A rational local energy for a sextic-plus-octic potential in three dimensions

(a) A particle in three dimensions has H = −∇² + V with V = r⁸/2 + r⁶/4 (ħ²/2m = 1). E₀ is its lowest energy. Bound E₀ by Barta's inequality, with a polynomial factor in the positive function, and by a trial state.
(b) As in (a), with V = 2r⁸ + r⁶/4.

Bounds are rounded outwards (lower ones down, upper ones up). Gaps and percentages come from the rounded numbers as printed.

(a) The ground state has no node, so work among radial states. Here ∇²ψ = ψ″ + 2ψ′/r, with weight r².

If ψ > 0 and U = Hψ/ψ, the energy of any gψ is ∫ψ²(g′² + Ug²) with the same weight, so E₀ ≥ inf U.

Take ψ = φ = e^(−3r²/4). Then
  ψ′/φ = −3r/2
  ∇²ψ/φ = 9r²/4 − 9/2
  U = r⁸/2 + r⁶/4 − 9r²/4 + 9/2
  U − 17/6 = r⁸/2 + r⁶/4 − 9r²/4 + 5/3 = (r² − 1)²(r⁴/2 + 13r²/12 + 5/3) + r⁶/6 ≥ 0
so E₀ ≥ 17/6 > 2.83.

Take ψ = (1 + 3r²/4)φ with φ = e^(−11r²/8). Then
  ψ′/φ = −33r³/16 − 5r/4
  ∇²ψ/φ = 363r⁴/64 − 55r²/8 − 15/4
  U = (3r¹⁰/8 + 11r⁸/16 + r⁶/4 − 363r⁴/64 + 55r²/8 + 15/4)/(1 + 3r²/4)
  (3r² + 4)(U − 55/16) = 3r¹⁰/2 + 11r⁸/4 + r⁶ − 363r⁴/16 + 275r²/16 + 5/4 = r²(r² − 7/6)²(3r⁴/2 + 25r²/4 + 325/24) + (29/72)(r² − 5/3)² + 85r²/864 + 85/648 ≥ 0
so E₀ ≥ 55/16 > 3.43.

Take ψ = (1 + 19r²/16 + 7r⁴/8)φ with φ = e^(−31r²/16). Then
  ψ′/φ = −217r⁵/64 − 141r³/128 − 3r/2
  ∇²ψ/φ = 6727r⁶/512 − 19933r⁴/1024 + 39r²/128 − 9/2
  U = (7r¹²/16 + 13r¹⁰/16 + 51r⁸/64 − 6599r⁶/512 + 19933r⁴/1024 − 39r²/128 + 9/2)/(1 + 19r²/16 + 7r⁴/8)
  (14r⁴ + 19r² + 16)(U − 63/16) = 7r¹² + 13r¹⁰ + 51r⁸/4 − 6599r⁶/32 + 16405r⁴/64 − 1275r²/16 + 9 = (r² − 4/3)²[(r² − 1/4)²(7r⁴ + 211r²/6 + 81) + 1003r⁴/48 + 823r²/768] + 4945r⁶/6912 + 253r⁴/192 ≥ 0
so E₀ ≥ 63/16 > 3.93.

Upper bound. The mean energy of any trial state is at least E₀. The state ψ = e^(−ar²/2) has ⟨rⁿ⁺²⟩/⟨rⁿ⟩ = (n + 3)/(2a), and kinetic energy 3a/2. So ⟨H⟩ = 3a/2 + 945/(32a⁴) + 105/(32a³), which has a minimum near a = 2.49, and a = 5/2 gives E₀ ≤ 15/4 + 189/250 + 21/100 = 1179/250 < 4.72.

A more flexible state does better. Take ψ = (1 + 3r²/2)φ with φ = e^(−15r²/8), so that ψ′/φ = −45r³/8 − 3r/4. Averaging over the normalized φ², ⟨rⁿ⁺²⟩/⟨rⁿ⟩ = 2(n + 3)/15, so ⟨r²⟩ = 2/5, ⟨r⁴⟩ = 4/15, ⟨r⁶⟩ = 56/225, ⟨r⁸⟩ = 112/375, ⟨r¹⁰⟩ = 2464/5625 and ⟨r¹²⟩ = 64064/84375. Then
  norm = ⟨9r⁴/4 + 3r² + 1⟩ = 3/5 + 6/5 + 1 = 14/5
  kinetic = ⟨2025r⁶/64 + 135r⁴/16 + 9r²/16⟩ = 63/8 + 9/4 + 9/40 = 207/20
  potential = ⟨9r¹²/8 + 33r¹⁰/16 + 5r⁸/4 + r⁶/4⟩ = 8008/9375 + 1694/1875 + 28/75 + 14/225 = 61684/28125
and E₀ ≤ (207/20 + 61684/28125)/(14/5) < 4.48.

So 3.93 ≤ E₀ ≤ 4.48, a gap of 13% of the zero-point energy. Numerically (uncertified) E₀ ≈ 4.383. On the same scale the lower bounds 2.83, 3.43 and 3.93 miss it by 35%, 22% and 10%, and the upper bounds 4.72 and 4.48 by 7.7% and 2.2%.

(b) Take ψ = φ = e^(−r²). Then
  ψ′/φ = −2r
  ∇²ψ/φ = 4r² − 6
  U = 2r⁸ + r⁶/4 − 4r² + 6
  U − 18/5 = 2r⁸ + r⁶/4 − 4r² + 12/5 = r²(r² − 3/4)²(2r² + 13/4) + (15/4)(r² − 4/5)² + 11r²/64 ≥ 0
so E₀ ≥ 18/5 = 3.6.

Take ψ = (1 + r²)φ with φ = e^(−7r²/4). Then
  ψ′/φ = −7r³/2 − 3r/2
  ∇²ψ/φ = 49r⁴/4 − 49r²/4 − 9/2
  U = (2r¹⁰ + 9r⁸/4 + r⁶/4 − 49r⁴/4 + 49r²/4 + 9/2)/(1 + r²)
  (r² + 1)(U − 13/3) = 2r¹⁰ + 9r⁸/4 + r⁶/4 − 49r⁴/4 + 95r²/12 + 1/6 = r²(r² − 11/12)²(2r⁴ + 71r²/12 + 113/12) + 73r⁴/1728 + 7r²/1728 + 1/6 ≥ 0
so E₀ ≥ 13/3 > 4.33.

Take ψ = (1 + 7r²/5 + 8r⁴/5)φ with φ = e^(−5r²/2). Then
  ψ′/φ = −8r⁵ − 3r³/5 − 11r/5
  ∇²ψ/φ = 40r⁶ − 53r⁴ + 8r² − 33/5
  U = (16r¹²/5 + 16r¹⁰/5 + 47r⁸/20 − 159r⁶/4 + 53r⁴ − 8r² + 33/5)/(1 + 7r²/5 + 8r⁴/5)
  (8r⁴ + 7r² + 5)(U − 5) = 16r¹² + 16r¹⁰ + 47r⁸/4 − 795r⁶/4 + 225r⁴ − 75r² + 8 = (r² − 1/4)²[(r² − 1)²(16r⁴ + 56r² + 443/4) + 8(r² − 187/128)² + 359/2048] + 73r⁴/64 + 103r²/128 ≥ 0
so E₀ ≥ 5.

Upper bound. The state ψ = e^(−ar²/2) has ⟨rⁿ⁺²⟩/⟨rⁿ⟩ = (n + 3)/(2a), and kinetic energy 3a/2. So ⟨H⟩ = 3a/2 + 945/(8a⁴) + 105/(32a³), which has a minimum near a = 3.20, and a = 3 gives E₀ ≤ 9/2 + 35/24 + 35/288 = 1751/288 < 6.08.

A more flexible state does better. Take ψ = (1 + 3r²/2)φ with φ = e^(−9r²/4), so that ψ′/φ = −27r³/4 − 3r/2. Averaging over the normalized φ², ⟨rⁿ⁺²⟩/⟨rⁿ⟩ = (n + 3)/9, so ⟨r²⟩ = 1/3, ⟨r⁴⟩ = 5/27, ⟨r⁶⟩ = 35/243, ⟨r⁸⟩ = 35/243, ⟨r¹⁰⟩ = 385/2187 and ⟨r¹²⟩ = 5005/19683. Then
  norm = ⟨9r⁴/4 + 3r² + 1⟩ = 5/12 + 1 + 1 = 29/12
  kinetic = ⟨729r⁶/16 + 81r⁴/4 + 9r²/4⟩ = 105/16 + 15/4 + 3/4 = 177/16
  potential = ⟨9r¹²/2 + 105r¹⁰/16 + 11r⁸/4 + r⁶/4⟩ = 5005/4374 + 13475/11664 + 385/972 + 35/972 = 95585/34992
and E₀ ≤ (177/16 + 95585/34992)/(29/12) < 5.71.

So 5.00 ≤ E₀ ≤ 5.71, a gap of 13% of the zero-point energy. Numerically (uncertified) E₀ ≈ 5.574. On the same scale the lower bounds 3.60, 4.33 and 5.00 miss it by 35%, 22% and 10%, and the upper bounds 6.08 and 5.71 by 9.1% and 2.4%.